A characteristic polynomial for atoms coupled to cavities on a bow tie

The bonds ⟨ij⟩ are 1–2, 1–3, 2–3, 3–4, 3–5, 4–5. N bosonic excitations hop by −Σ t(bᵢ†bⱼ + bⱼ†bᵢ). On sites 1, 2, 4 and 5 a two-level atom holds at most one, at energy δ, and elsewhere a cavity holds any number, at energy 0. Enclose the lowest eigenvalue E₀ for
  (a) N = 2; t = 1; δ = −6
  (b) N = 2; t = 1; δ = 4
  (c) N = 2; t = 1; δ = −8
  (d) N = 2; t = 2; δ = 1

Bounds are rounded outwards (lower ones down, upper ones up). Percentages come from the rounded numbers as printed.

(a) Use the symmetric wavefunction ψ of the N positions, labelled by the sites' occupations. A hop from a site with n bosons then carries a factor n. No off-diagonal element is positive, so by Perron–Frobenius some ground state is nonnegative and has every symmetry. Up to the site permutations (1 4 2 5) and (1 2), the amplitudes (with their weights) are ψ₁ on 11000 (4), ψ₂ on 10100 (8), ψ₃ on 10010 (8), ψ₄ on 00200 (1). The weight w counts the configurations that share an amplitude, times N!/Π nᵢ!. H is symmetric for the squared norm Σ wψ², and ⟨H⟩ = Σ wψ(Hψ)/Σ wψ². On the amplitudes, H acts as
  (Hψ)₁ = −12ψ₁ − 2ψ₂
  (Hψ)₂ = −ψ₁ − 7ψ₂ − 2ψ₃ − ψ₄
  (Hψ)₃ = −2ψ₂ − 14ψ₃
  (Hψ)₄ = −8ψ₂
The sums of the principal minors, size by size, are −12 − 7 − 14 = −33; 82 + 168 + 94 − 8 = 336; −1100 + 96 + 112 = −892; −1344. So q(x) = det(x − H) = x⁴ + 33x³ + 336x² + 892x − 1344.

Expand about a whole number just below the spectrum: q(−15 + u) = u⁴ − 27u³ + 201u² − 413u + 126. The roots u are real because H is Hermitian, and positive because the signs alternate. With cₖ the coefficient of uᵏ, Σ 1/u = −c₁/c₀ and Σ 1/u² = (c₁² − 2c₀c₂)/c₀², and each sum exceeds the term of the lowest root. Σ 1/u = 59/18 gives E₀ ≥ −14.6950 (Newton's step), and Σ 1/u² = (413² − 2·126·201)/126² gives E₀ ≥ −15 + 126/√119917 ≥ −14.6362. The quotient of the sums is a weighted mean of the roots, so E₀ ≤ −15 + 413·126/119917 ≤ −14.5660. The trial state ψ = (2, 3, 10, 2) has Hψ = (−30, −45, −146, −24) and ⟨H⟩ = (−240 − 1080 − 11680 − 48)/(16 + 72 + 800 + 4) = −3262/223 ≤ −14.6278.

Hence −14.6362 ≤ E₀ ≤ −14.6278, a gap of 0.32% of the trial energy's depth below the best unsymmetrized configuration (at −12). Numerically (uncertified) E₀ ≈ −14.63233, so the upper bound has 54% of the slack.

(b) Now
  (Hψ)₁ = 8ψ₁ − 2ψ₂
  (Hψ)₂ = −ψ₁ + 3ψ₂ − 2ψ₃ − ψ₄
  (Hψ)₃ = −2ψ₂ + 6ψ₃
  (Hψ)₄ = −8ψ₂
The minors add to 8 + 3 + 6 = 17; 22 + 48 + 14 − 8 = 76; 100 − 64 − 48 = −12; −384. So q(x) = x⁴ − 17x³ + 76x² + 12x − 384.

Now q(−2 + u) = u⁴ − 25u³ + 202u² − 528u + 48. Σ 1/u = 11 gives E₀ ≥ −1.9091, and Σ 1/u² = (528² − 2·48·202)/48² gives E₀ ≥ −2 + 48/√259392 ≥ −1.9058. Their quotient gives E₀ ≤ −2 + 528·48/259392 ≤ −1.9022. The trial state ψ = (1, 3, 1, 12) has Hψ = (2, −6, 0, −24) and ⟨H⟩ = (8 − 144 − 288)/(4 + 72 + 8 + 144) = −106/57 ≤ −1.8596.

Hence −1.9058 ≤ E₀ ≤ −1.9022, a gap of 0.19% of the upper bound's depth below the best unsymmetrized configuration (at 0). Numerically E₀ ≈ −1.90573, so the upper bound has 98% of the slack.

(c) Now
  (Hψ)₁ = −16ψ₁ − 2ψ₂
  (Hψ)₂ = −ψ₁ − 9ψ₂ − 2ψ₃ − ψ₄
  (Hψ)₃ = −2ψ₂ − 18ψ₃
  (Hψ)₄ = −8ψ₂
The minors add to −16 − 9 − 18 = −43; 142 + 288 + 158 − 8 = 580; −2492 + 128 + 144 = −2220; −2304. So q(x) = x⁴ + 43x³ + 580x² + 2220x − 2304.

Now q(−19 + u) = u⁴ − 33u³ + 295u² − 687u + 280. Σ 1/u = 687/280 gives E₀ ≥ −18.5925, and Σ 1/u² = (687² − 2·280·295)/280² gives E₀ ≥ −19 + 280/√306769 ≥ −18.4945. Their quotient gives E₀ ≤ −19 + 687·280/306769 ≤ −18.3729. The trial state ψ = (2, 2, 8, 1) has Hψ = (−36, −37, −148, −16) and ⟨H⟩ = (−288 − 592 − 9472 − 16)/(16 + 32 + 512 + 1) = −3456/187 ≤ −18.4812.

Hence −18.4945 ≤ E₀ ≤ −18.4812, a gap of 0.54% of the trial energy's depth below the best unsymmetrized configuration (at −16). Numerically E₀ ≈ −18.4850, so the lower bound has 71% of the slack.

(d) Now
  (Hψ)₁ = 2ψ₁ − 4ψ₂
  (Hψ)₂ = −2ψ₁ − ψ₂ − 4ψ₃ − 2ψ₄
  (Hψ)₃ = −4ψ₂ − 2ψ₃
  (Hψ)₄ = −16ψ₂
The minors add to 2 − 1 − 2 = −1; −10 − 4 − 14 − 32 = −60; −12 − 64 + 64 = −12; 128. So q(x) = x⁴ + x³ − 60x² + 12x + 128.

Now q(−9 + u) = u⁴ − 35u³ + 399u² − 1581u + 992. Σ 1/u = 51/32 gives E₀ ≥ −8.3726, and Σ 1/u² = (1581² − 2·992·399)/992² gives E₀ ≥ −9 + 992/√1707945 ≥ −8.2410. Their quotient gives E₀ ≤ −9 + 1581·992/1707945 ≤ −8.0817. The trial state ψ = (1, 3, 2, 6) has Hψ = (−10, −25, −16, −48) and ⟨H⟩ = (−40 − 600 − 256 − 288)/(4 + 72 + 32 + 36) = −74/9 ≤ −8.2222.

Hence −8.2410 ≤ E₀ ≤ −8.2222, a gap of 0.23% of the trial energy's depth below the best unsymmetrized configuration (at 0). Numerically E₀ ≈ −8.2343, so the upper bound has 64% of the slack.